Does a sum of classical squares stay positive?

(a) On the line, with [x, p] = i, let H be the Weyl-ordered operator with the symbol h = (−x²/2 + p² − 2)² + (1/4)(xp)². Prove or refute the claim H ≥ 0, and enclose E₀, the infimum of ⟨H⟩.
(b) As in (a), with h = (−x²/2 + p² − 2)² + 2(xp)².
(c) As in (a), with h = (−x²/2 + p² − 2)² + 4(xp)².

Bounds are rounded outwards (lower ones down, upper ones up). Gaps and percentages come from the rounded numbers as printed.

(a) Expanded, h = x⁴/4 − 3x²p²/4 + p⁴ + 2x² − 4p² + 4. Weyl ordering turns x²p² into px²p − 1/2. So H = p⁴ − (3/4)px²p − 4p² + (1/4)x⁴ + 2x² + 35/8.

H is real, so take ψ real. Products are reduced by parts: ∫fψψ′ = −½∫f′ψ², ∫fψ′ψ″ = −½∫f′ψ′² and ∫fψψ″ = ∫(½f″ψ² − fψ′²).

The squares
  ‖ψ″ + (3/8)x²ψ + (101/50)ψ‖² = ⟨p⁴ − (3/4)px²p − (101/25)p² + (9/64)x⁴ + (303/200)x² + 3019/625⟩
  (7/64)‖x²ψ + (4/175)ψ‖² = ⟨(7/64)x⁴ + (1/200)x² + 1/17500⟩
  (1/25)‖ψ′ + (13/4)xψ‖² = ⟨(1/25)p² + (169/400)x² − 13/100⟩
  (23/400)‖xψ‖² = ⟨(23/400)x²⟩
add up to ⟨H + 11391/35000⟩, so E₀ ≥ −11391/35000 > −0.33.

Mixing xψ′ into the squares does better:
  ‖ψ″ + (1/2)x²ψ + (1/2)xψ′ + (9/5)ψ‖² = ⟨p⁴ − (3/4)px²p − (41/10)p² + (1/4)x⁴ + (21/20)x² + 167/50⟩
  (1/10)‖ψ′ + 3xψ‖² = ⟨(1/10)p² + (9/10)x² − 3/10⟩
  (1/20)‖xψ‖² = ⟨(1/20)x²⟩
These add up to ⟨H − 267/200⟩, so E₀ ≥ 267/200 > 1.33.

The state e^(−x²) has ⟨p⁴⟩ = 3, ⟨px²p⟩ = 3/4, ⟨p²⟩ = 1, ⟨x⁴⟩ = 3/16 and ⟨x²⟩ = 1/4, so E₀ ≤ 3 − 9/16 − 4 + 3/64 + 1/2 + 35/8 = 215/64 < 3.36.

The state (1 − x²/2)e^(−x²/2) has ⟨p⁴⟩ = 177/44, ⟨px²p⟩ = 57/44, ⟨p²⟩ = 31/22, ⟨x⁴⟩ = 3/4 and ⟨x²⟩ = 7/22, so E₀ ≤ 177/44 − 171/176 − 62/11 + 3/16 + 7/11 + 35/8 = 115/44 < 2.62.

So 1.33 ≤ E₀ ≤ 2.62, a gap of 63% of |E₀|. Numerically (uncertified) E₀ ≈ 2.051. On the same scale the lower bounds −0.33 and 1.33 miss it by 116% and 35%, and the upper bounds 3.36 and 2.62 by 64% and 28%. The claim holds here. It can fail: the symbol x²p² gives px²p − 1/2, whose infimum is −1/4.

(b) Expanded, h = x⁴/4 + x²p² + p⁴ + 2x² − 4p² + 4. So H = p⁴ + px²p − 4p² + (1/4)x⁴ + 2x² + 7/2.

The squares
  ‖ψ″ − (1/2)x²ψ + (17/8)ψ‖² = ⟨p⁴ + px²p − (17/4)p² + (1/4)x⁴ − (17/8)x² + 225/64⟩
  (1/4)‖ψ′ + 4xψ‖² = ⟨(1/4)p² + 4x² − 1⟩
  (1/8)‖xψ‖² = ⟨(1/8)x²⟩
add up to ⟨H − 63/64⟩, so E₀ ≥ 63/64 > 0.9843.

The state e^(−3x²/4) has ⟨p⁴⟩ = 27/16, ⟨px²p⟩ = 3/4, ⟨p²⟩ = 3/4, ⟨x⁴⟩ = 1/3 and ⟨x²⟩ = 1/3, so E₀ ≤ 27/16 + 3/4 − 3 + 1/12 + 2/3 + 7/2 = 59/16 = 3.6875.

The state (1 − 3x²/10)e^(−x²/2) has ⟨p⁴⟩ = 2793/1228, ⟨px²p⟩ = 1137/1228, ⟨p²⟩ = 583/614, ⟨x⁴⟩ = 345/1228 and ⟨x²⟩ = 175/614, so E₀ ≤ 2793/1228 + 1137/1228 − 1166/307 + 345/4912 + 175/307 + 7/2 = 17401/4912 < 3.5426.

So 0.9843 ≤ E₀ ≤ 3.5426, a gap of 72% of |E₀|. Numerically (uncertified) E₀ ≈ 3.54122. On the same scale the lower bound misses it by 72%, and the upper bounds 3.6875 and 3.5426 by 4.1% and 0.039%. The claim holds here.

(c) Expanded, h = x⁴/4 + 3x²p² + p⁴ + 2x² − 4p² + 4. So H = p⁴ + 3px²p − 4p² + (1/4)x⁴ + 2x² + 5/2.

The squares
  ‖ψ″ − (1/2)x²ψ + (17/8)ψ‖² = ⟨p⁴ + px²p − (17/4)p² + (1/4)x⁴ − (17/8)x² + 225/64⟩
  2‖xψ′‖² = ⟨2px²p⟩
  (1/4)‖ψ′ + 4xψ‖² = ⟨(1/4)p² + 4x² − 1⟩
  (1/8)‖xψ‖² = ⟨(1/8)x²⟩
add up to ⟨H + 1/64⟩, so E₀ ≥ −1/64 > −0.0157.

Mixing xψ′ into the squares does better:
  ‖ψ″ + (1/2)x²ψ + 2xψ′ + (33/20)ψ‖² = ⟨p⁴ + 3px²p − (53/10)p² + (1/4)x⁴ − (27/20)x² + 169/400⟩
  (13/10)‖ψ′ + (83/52)xψ‖² = ⟨(13/10)p² + (6889/2080)x² − 83/40⟩
  (79/2080)‖xψ‖² = ⟨(79/2080)x²⟩
These add up to ⟨H − 1661/400⟩, so E₀ ≥ 1661/400 = 4.1525.

The state e^(−5x²/6) has ⟨p⁴⟩ = 25/12, ⟨px²p⟩ = 3/4, ⟨p²⟩ = 5/6, ⟨x⁴⟩ = 27/100 and ⟨x²⟩ = 3/10, so E₀ ≤ 25/12 + 9/4 − 10/3 + 27/400 + 3/5 + 5/2 = 1667/400 = 4.1675.

So 4.1525 ≤ E₀ ≤ 4.1675, a gap of 0.36% of |E₀|. Numerically (uncertified) E₀ ≈ 4.16534. On the same scale the lower bounds −0.0157 and 4.1525 miss it by 100% and 0.31%, and the upper by 0.052%. The claim holds here.